Temple and Schur bounds for Mn₂Cu₂ as an open chain of 4

Sites 1, 4 are Mn²⁺ (s = 5/2); sites 2, 3 are Cu²⁺ (s = 1/2). H = Σ J Sᵢ·Sⱼ over 3 bonds (model values, cm⁻¹):
J = 60 on 2–3
J = 20 on 1–2, 3–4
Bound E(S), the lowest energy of total spin S, and find the ground state's spin.

Bounds are rounded outwards (lower ones down, upper ones up), and the squared elements w and the terms of Schur's sum are rounded up. Errors and differences come from the printed numbers.

With S(…) summing spins, H is H₀ = 20 S₁·S₂ + 20 S₃·S₄ plus V = 60 S₂·S₃. If S(1,2) and S(3,4) have spins a and b, H₀ has Kambe's levels ε = 10 a(a+1) + 10 b(b+1) − 190. Also 60 S₂·S₃ ≥ −60×(1/2)×(1/2 + 1) = −45.

By Weyl, a sector's nth level is at least its nth ε − 45; ρ is this bound for n = 2. Its first Kambe state has ⟨H⟩ = η ≥ E, where each bond of V adds J × projection factors × the dot product of the groups it joins. V's squared elements w to other states follow from 6j symbols, and only nonzero ones are listed. Temple gives E ≥ η − Σw/(ρ − η) if η < ρ. The Schur complement gives E ≥ L if L < ρ and Σ w/(ε − 45 − L) ≤ η − L.

S = 1, 4 multiplets: (a, b) = (2, 2) at ε = −70, (2, 3) at −10, (3, 2) at −10, (3, 3) at 50.
  η = −70 + 60×(−1/6)×(−1/6)×(−5) = −235/3, between −78.3334 and −78.3333, and ρ = −55.
  To (2, 3) at −10: w = 60²×7/648 < 38.889
  To (3, 2) at −10: w = 60²×7/648 < 38.889
  To (3, 3) at 50: w = 60²×35/162 < 777.78
  Temple: E ≥ −78.3334 − 855.558/23.3333 ≥ −115.01.
  Schur: L = −88.91 works, as 38.889/33.91 + 38.889/33.91 + 777.78/93.91 ≤ 1.1469 + 1.1469 + 8.2822 = 10.576 ≤ 10.5766.

S = 0, 2 multiplets: (a, b) = (2, 2) at ε = −70, (3, 3) at 50.
  η = −70 + 60×(−1/6)×(−1/6)×(−6) = −80, and ρ = 5.
  To (3, 3) at 50: w = 60²×35/144 = 875
  Temple: E ≥ −80 − 875/85 ≥ −90.30.
  Schur: L = −89.29 works, as 875/94.29 ≤ 9.28 ≤ 9.29.

S = 2, 4 multiplets: (a, b) = (2, 2) at ε = −70, (2, 3) at −10, (3, 2) at −10, (3, 3) at 50.
  η = −70 + 60×(−1/6)×(−1/6)×(−3) = −75, and ρ = −55.
  To (2, 3) at −10: w = 60²×1/36 = 100
  To (3, 2) at −10: w = 60²×1/36 = 100
  To (3, 3) at 50: w = 60²×1/6 = 600
  Temple: E ≥ −75 − 800/20 ≥ −115.00.
  Schur: L = −87.62 works, as 100/32.62 + 100/32.62 + 600/92.62 ≤ 3.066 + 3.066 + 6.479 = 12.611 ≤ 12.62.

S = 3, 4 multiplets: (a, b) = (2, 2) at ε = −70, (2, 3) at −10, (3, 2) at −10, (3, 3) at 50.
  η = −70 + 0 = −70, and ρ = −55.
  To (2, 3) at −10: w = 60²×1/24 = 150
  To (3, 2) at −10: w = 60²×1/24 = 150
  To (3, 3) at 50: w = 60²×5/48 = 375
  Temple: E ≥ −70 − 675/15 ≥ −115.00.
  Schur: L = −84.4 works, as 150/29.4 + 150/29.4 + 375/89.4 ≤ 5.1021 + 5.1021 + 4.1947 = 14.3989 ≤ 14.4.

Diagonalization certifies −86.390 ≤ E(1) ≤ −86.389. Errors from that upper end, relative to η − E ≈ −78.3333 + 86.389 = 8.0557, with Schur and Ritz keeping the lowest Kambe states exactly:
  Weyl: ≥ −115 (355%)
  Temple: ≥ −115.01 (355%)
  1 state: ≥ −88.91 (31%), ≤ −78.3333 (100%)
  3 states: ≥ −88.29 (24%), ≤ −79.29 (88%)
Second-order perturbation theory, −78.3333 − 38.889/60 − 38.889/60 − 777.78/120 ≈ −86.11, is too high by 3.5% of η − E.

For other spins Weyl gives E(4) ≥ −115 from (2, 2), E(5) ≥ −55 from (2, 3), E(6) ≥ 5 from (3, 3). Schur improves that to E(4) ≥ −77.52. That leaves S = 0, 1 and 2 open. With every sector diagonalized, E(0) ≤ −87.449 and any other spin has E ≥ −86.39, so 0 is lowest, by at least 1.059 cm⁻¹.